How many s, p, d and f electrons does Gd³⁰⁺ have?

Gd³⁰⁺ (selenium-like gadolinium) has 34 electrons and a fixed nucleus, with H = Σᵢ(−½∇ᵢ² − 64/rᵢ) + W (continuum, nonrelativistic, atomic units), where W sums 1/rᵢⱼ over 561 pairs. Let n count the electrons with orbital angular momentum l. Bound ⟨n⟩ in an exact ground state, of energy E.

Bounds are rounded outwards (lower ones down, upper ones up). The gap and percentages come from the printed numbers.

The Hartree–Fock determinant [Ar] 3d¹⁰ 4s² 4p⁴ ³P gives E ≤ −10355. So for any number t, a lower bound L on H + tn gives, in the ground state, t⟨n⟩ ≥ L − E ≥ L + 10355. Smearing the 34 electrons to Gaussians of width s lowers their repulsion, and their difference from a screening charge (charges q shaped like exp(−r²/a²)) has a positive Coulomb energy. Dropping that square gives Onsager's inequality W ≥ Σᵢu(rᵢ) − D, with u(r) = maxₛ[Σq erf(r/√(a² + s²))/r − 1/(√(2π)s)] and D = ΣΣqq′/√(π(a² + a′²)). That leaves independent electrons, whose lowest levels we add up. At t = 0, (q, a) = (1.7, 0.023), (5.9, 0.066), (17, 0.18), (9.3, 0.42) gives D ≤ 2493.63 (the unrounded sum of self-energies near 50.1, 210, 641, 82.2 and cross terms near 162, 180, 42.4, 590, 146, 390). At a few radii, with one term for each Gaussian and the smeared electron's self-energy last, adding the terms as rounded:

r | best s | u(r) | screened charge 64 − ru
0.01 | 0.016 | 66 + 97 + 106 + 25 − 25 = 269 | 61.3
0.02 | 0.018 | 57 + 95 + 106 + 25 − 22 = 261 | 58.8
0.05 | 0.027 | 32.4 + 80.1 + 102.8 + 24.8 − 14.8 = 225.3 | 52.7
0.1 | 0.042 | 16.9 + 54.8 + 94.5 + 24.4 − 9.5 = 181.1 | 45.9
0.2 | 0.071 | 8.5 + 29.4 + 72.8 + 22.9 − 5.6 = 128.0 | 38.4
0.5 | 0.19 | 3.40 + 11.79 + 33.77 + 16.27 − 2.10 = 63.13 | 32.4
1 | 0.42 | 1.70 + 5.89 + 16.97 + 9.14 − 0.95 = 32.75 | 31.3

Lower bounds on the filled levels of −½∇² − 64/r + u are 1s² −1793.10, 2s² −324.44, 2p⁶ −312.22, 3s² −103.24, 3p⁶ −97.67, 3d¹⁰ −87.15, 4s² −47.16, 4p⁴ −44.78, so E ≥ −8045.84 − 2493.63 ≥ −10540. That gap, 185 or 1.8% of the upper bound's size, gets divided by t, so t can't be small, while a large t distorts the atom.

The term tn shifts every level of one l by t, so t > 0 bounds the count from below and t < 0 from above. Each time the screening is refitted and the levels are refilled. An l that the determinant leaves empty is only lowered. The table has the best t of a round series, and, if that gives information, a smaller and a larger one.

l | t | L | count
s | 150 | −9809 | ≥ 3.6
s | 300 | −9229 | ≥ 3.7
s | 700 | −8429 | ≥ 2.7
s | −30 | −10807 | ≤ 15.1
s | −70 | −11287 | ≤ 13.4
s | −150 | −12831 | ≤ 16.6
p | 30 | −10163 | ≥ 6.4
p | 70 | −9748 | ≥ 8.6
p | 150 | −9268 | ≥ 7.2
p | −30 | −11075 | ≤ 24.0
p | −70 | −11816 | ≤ 20.9
p | −150 | −14066 | ≤ 24.8
d | 20 | −10340 | ≥ 0.7
d | 50 | −10053 | ≥ 6.0
d | 100 | −9992 | ≥ 3.6
d | −30 | −10990 | ≤ 21.2
d | −70 | −11676 | ≤ 18.9
d | −150 | −13545 | ≤ 21.3
f | −20 | −10599 | ≤ 12.2
f | −50 | −10779 | ≤ 8.5
f | −100 | −11542 | ≤ 11.9

With the s levels raised by 300, (q, a) = (1.6, 0.024), (4.6, 0.061), (14.7, 0.17), (13, 0.42) gives D ≤ 2242.99 and, per electron, the lower bounds 1s² −1511.78, 2p⁶ −325.51, 3p⁶ −103.46, 3d¹⁰ −93.83, 4p⁶ −46.61, 4d⁴ −42.48, so H + tn ≥ −6985.26 − 2242.99 ≥ −9229. Compared with t = 0, the filling has 2 more in 4p and 4 more in 4d, with 2 fewer in 2s, 2 fewer in 3s and 2 fewer in 4s. Hence the s count is ≥ (−9229 + 10355)/300 ≥ 3.7.

With the p levels raised by 70, (q, a) = (1.8, 0.024), (6.6, 0.076), (10.9, 0.16), (14.6, 0.43) gives D ≤ 2249.08 and, per electron, the lower bounds 1s² −1808.15, 2s² −334.81, 2p⁶ −253.24, 3s² −109.66, 3d¹⁰ −94.53, 4s² −49.41, 4d¹⁰ −42.97, so H + tn ≥ −7498.50 − 2249.08 ≥ −9748. Compared with t = 0, the filling has 10 more in 4d, with 6 fewer in 3p and 4 fewer in 4p. Hence the p count is ≥ (−9748 + 10355)/70 ≥ 8.6.

With the d levels raised by 50, (q, a) = (1.7, 0.023), (5.5, 0.064), (15.1, 0.17), (11.7, 0.43) gives D ≤ 2390.93 and, per electron, the lower bounds 1s² −1797.81, 2s² −328.91, 2p⁶ −316.84, 3s² −105.91, 3p⁶ −100.47, 4s² −48.02, 4p⁶ −45.67, 3d⁸ −40.34, so H + tn ≥ −7661.90 − 2390.93 ≥ −10053. Compared with t = 0, the filling has 2 more in 4p, with 2 fewer in 3d. Hence the d count is ≥ (−10053 + 10355)/50 ≥ 6.0.

Taking the best rows, and that each count lies between 0 and 34:

l | determinant | certified
s | 2 + 2 + 2 + 2 | 3.7 to 13.4
p | 6 + 6 + 4 | 8.6 to 20.9
d | 10 | 6.0 to 18.9
f | 0 | 0.0 to 8.5

The lower bounds account for 18.3 of the 34 electrons, or 54%. The table shows a positive mean count for s, p and d, and leaves that open for f.